The Hartree–Fock weight in benzo[c]thiophene, from energy moments

Benzo[c]thiophene, C₈H₆S, has the SMILES c1ccc2cscc2c1, whose order numbers its heavy atoms. It is held planar, with these (y, z) in Å and their images under y → −y: C1 (0.72, −1.86), C3 (−1.43, −0.69), C4 (−0.73, 0.56), C5 (−1.23, 1.85), S6 (0, 2.99). Hydrogens lie on the outer bisectors, with C–H = 1.09 Å. Ĥ is the Coulomb Hamiltonian of 8 of its 10 valence π electrons (62 electrons in all are frozen) in 8 orbitals: π₂² π₃² π₄² π₅² of Hartree–Fock (RHF) in 6-31G, and the 4 virtual π combinations closest to the STO-3G space. Its rounded integrals define a finite-basis problem, not the continuum one. Energies are in mEh, with totals counted from E(RHF) = −703.758 Eh. The Fock levels are π₂ −460 (27% on S6), π₃ −389 (18% each on C3 and C9), π₄ −330 (34% on S6), π₅ −273 (24% each on C5 and C7), π₆ 142 (19% each on C5 and C7), π₇ 272 (23% each on C1 and C2), π₈ 289 (19% each on C3 and C9) and π₉ 464 (19% each on C4 and C8). Percentages are uncertified weights of orbitals on atoms and, below, of vectors in excitations i → a of the RHF determinant (only the largest are listed).

ψ is the lowest of 900 ¹A₁ states (in C₂v), with energy E₀. Bound w = |⟨Φ|ψ⟩|², for the RHF determinant Φ, from its Lanczos coefficients a_k (diagonal) and b_k, which encode its energy moments, and a sharp floor under the second level. Bounds are rounded outwards. Widths are taken from the printed bounds; other table entries, intermediate steps and diagnostics use unrounded values.

As exceptions, (V/D)², the share of the variance and the share of the slack come from the printed numbers.

The second ¹A₁ level (44% π₄ → π₆), rounded down, is β = 166. A verified Cholesky factorization of Ĥ − β plus a rank-one term proves that only ψ lies below it (this step needs the whole matrix, and is not timed below). So w is Φ's whole weight below 166. These are the heaviest excitations in ψ, each with the norm V and mean energy D of its part of ĤΦ, and the first-order weight (V/D)² (all uncertified):
excitation | coupling V | energy D | (V/D)² | weight in ψ
π₅² → π₆² | 59 | 451 | 0.017 | 0.019
π₃ π₅ → π₆ π₈ | 82 | 823 | 0.0099 | 0.019
π₄ π₅ → π₆ π₇ | 67 | 686 | 0.0095 | 0.012
π₂ π₅ → π₆ π₇ | 47 | 808 | 0.0034 | 0.0060
π₃ π₄ → π₇ π₈ | 59 | 902 | 0.0043 | 0.0058

Their V² make up 34% of the variance, b₁² = 243.85². With a₁ = 0, Cantelli's inequality gives w ≥ 166²/(166² + 243.85²) ≈ 0.316. Next, a₂ = 820.99, so the Ritz values are 410.495 ∓ √(410.495² + 243.85²) = −66.97 and 887.96. As E₀ is below the first, averaging (Ĥ − 887.96)² in Φ gives w ≤ (243.85² + 887.96²)/954.93² ≈ 0.930 (Gauss). For the other side, the pivots of the Lanczos matrix minus β start from d₁ = −166, with d₂ = 820.99 − 166 + 243.85²/166 = 1013.2. Closing the chain with a* = β + b₂²/d₂ = 166 + 404.42²/1013.2 = 327.4 makes β an eigenvalue, with the levels −107.6, 166 and 1090 (Gauss–Radau) and the lowest eigenvector (1, −0.4413, 0.4102). No spectrum with these moments has less weight below β (Chebyshev–Markov–Stieltjes), so w ≥ 1/(1 + 0.4413² + 0.4102²) ≈ 0.733.

Repeating this for 9 steps (3 ms to find a_k and b_k), the lowest levels also enclose E₀ (Lehmann, Ritz). The last column uses the uncertified w = 0.8897:
k | a_k | b_k | d_k | a* | E₀ ≥ | E₀ ≤ | w ≥ | w ≤ | width/(1 − w)
1 | 0 | 244 | −166 | −192 | −358.3 | 0 | 0.316 | 1 | 6.2
2 | 821 | 404 | 1013 | 327 | −107.6 | −66.9 | 0.733 | 0.930 | 1.8
3 | 1335 | 625 | 1008 | 553 | −84.6 | −76.1 | 0.847 | 0.905 | 0.53
4 | 1605 | 793 | 1052 | 764 | −80.6 | −78.1 | 0.875 | 0.896 | 0.19
5 | 1937 | 873 | 1173 | 815 | −79.48 | −78.76 | 0.8850 | 0.8922 | 0.065
6 | 2040 | 973 | 1225 | 939 | −79.18 | −78.94 | 0.8880 | 0.8908 | 0.025
7 | 2029 | 957 | 1090 | 1006 | −79.095 | −79.010 | 0.8890 | 0.8902 | 0.011
8 | 2112 | 980 | 1106 | 1035 | −79.067 | −79.036 | 0.88943 | 0.88988 | 0.0041
9 | 2159 | 953 | 1124 | 974 | −79.057 | −79.045 | 0.88958 | 0.88976 | 0.0016

At k = 3, 74% of the slack is in the lower bound, whose spectrum puts 0.084 at 166. The true second level has 0.00032, and the heaviest excited levels have 0.0065 at 238 (23% π₅² → π₆²), 0.0068 at 404 (14% π₂ → π₈) and 0.025 at 459 (18% π₄ π₅ → π₆ π₇), uncertified. Lowering β to 43 or −30 would leave w ≥ 0.736 or 0.374. Knowing E₀ = −79.05 would give Eckart's w ≥ 166/245.05 ≈ 0.677, and Gordon's w ≤ 1/(1 + (79.05/243.85)²) ≈ 0.905, and then [0.862, 0.894] at k = 2, [0.8838, 0.8909] at k = 3 and [0.8880, 0.8901] at k = 4.